Casimir inequalities for the spin-(1, 1, ½, ½) Heisenberg ladder with alternating rungs

Each cell n ∈ ℤ has spins aₙ, bₙ, cₙ and dₙ of lengths 1, 1, ½ and ½ (ħ = 1), and

H = Σₙ [4 (aₙ·cₙ + bₙ·dₙ + cₙ·aₙ₊₁ + dₙ·bₙ₊₁) + aₙ·bₙ + 3 cₙ·dₙ].

Bound the ground-state energy per cell, e, in exact rationals by adding angular momenta.

Bounds and percentage ranges are rounded outwards (lower ends down, upper ends up), but a fraction's decimal after ≈ is rounded to the nearest. The gap and percentages come from the printed bounds.

Averaged over n, let x = ⟨aₙ·cₙ + bₙ·dₙ + cₙ·aₙ₊₁ + dₙ·bₙ₊₁⟩/4, y = ⟨aₙ·bₙ⟩ and z = ⟨cₙ·dₙ⟩, so that e = 16x + y + 3z. A block here is two groups of spins, with one coupling inside each and one between them. The pairs in a group of total length A add up to [A(A + 1) − Σs(s + 1)]/2, and groups of lengths A ≥ B have a scalar product in [−B(A + 1), AB]. A block's lowest level, averaged over its images under the lattice's symmetries, is a linear inequality on the means, and a linear program combines these.

Single bonds give x ≥ −1, y ≥ −2 and z ≥ −3/4, so e ≥ −16 − 2 − 9/4 = −81/4 = −20.25.

Blocks of three spins:
- c₁·(a₁ + a₂) ≥ −½×(2 + 1), so x ≥ −3/4 (the last optimum had −1).
- a₁·(b₁ + c₁) ≥ −1×(3/2 + 1), so x + y ≥ −5/2 (was −3).
- d₁·(b₁ + c₁) ≥ −½×(3/2 + 1), so x + z ≥ −5/4 (was −7/4).
Then e = 12x + (x + y) + 3(x + z) ≥ −9 − 5/2 − 15/4 = −61/4 = −15.25. An optimal point is x = −3/4, y = −7/4, z = −1/2.

Blocks of four spins:
- a₂·(c₁ + b₂ + c₂) ≥ −1×(2 + 1), so 2x + y ≥ −3 (was −13/4).
- c₁·(a₁ + d₁ + a₂) ≥ −½×(5/2 + 1), so 2x + z ≥ −7/4 (was −2).
Then e = 8x + (2x + y) + 3(2x + z) ≥ −6 − 3 − 21/4 = −57/4 = −14.25. An optimal point is x = −3/4, y = −3/2, z = −1/4. Such blocks of five or six gain nothing in x, y and z alone.

All two-group blocks of up to six among seven consecutive spins (ordered a₁, b₁, c₁, d₁, a₂, …), with 10 unknowns, stay at −57/4.

From above, take products of blocks in which two groups at full length are coupled to their least total spin. The projection theorem gives the moments, and a bond between blocks has their product. Periods of 1 and 2 cells were searched.
- Single spins, repeated every cell: point a₁, d₁ up and b₁, c₁ down. Then x = −1/2, y = −1 and z = −1/4, so e ≤ −39/4 = −9.75.
- Pairs: nothing lower was found.
- Up to five spins, repeated every two cells: couple a₁ + d₁ + a₂ (spin 5/2) with c₁ to total spin 2, pointing up, so that, for example, ⟨c₁·d₁⟩ = −7/20, ⟨a₁·c₁⟩ = −7/10, ⟨dᶻ₁⟩ = 7/15, ⟨aᶻ₁⟩ = 14/15 and ⟨cᶻ₁⟩ = −1/3; likewise b₂ + c₂ + b₃ with d₂, pointing down. Then x = (−4×7/10 − 4×98/225)/8 = −511/900, y = −196/225 and z = −7/20, so e ≤ −1981/180 ≈ −11.0056.

Numerically, weighted clusters of 10 spins certify e ≥ −13.490 (0.3 s for the best cluster tried), and a matrix-product state of bond dimension 32 certifies e ≤ −13.164 (0.9 s). The gap between the rational bounds −57/4 and −1981/180 is 3.24, about 25% of |e| ≈ 13.164. By the numerical bounds, the rational lower bound's own error is 23 to 34% of that gap.

The matrix-product state has x = −0.7024, y = −1.2075 and z = −0.2393 (uncertified). Its excess over −57/4, which includes its own error, is the sum of each inequality's slack times its multiplier:

inequality | slack | multiplier | product
x ≥ −3/4 | 0.0476 | 8 | 0.3808
2x + y ≥ −3 | 0.3877 | 1 | 0.3877
2x + z ≥ −7/4 | 0.1059 | 3 | 0.3177

These products, from the rounded means, add up to 1.0862.

With coupling J on the z bonds, e = 16x + y + Jz. The inequalities above give:

J | optimal x, y, z | e ≥
0 to 7 | −3/4, −3/2, −1/4 | −27/2 − (1/4)J
7 to 16 | −1/2, −2, −3/4 | −10 − (3/4)J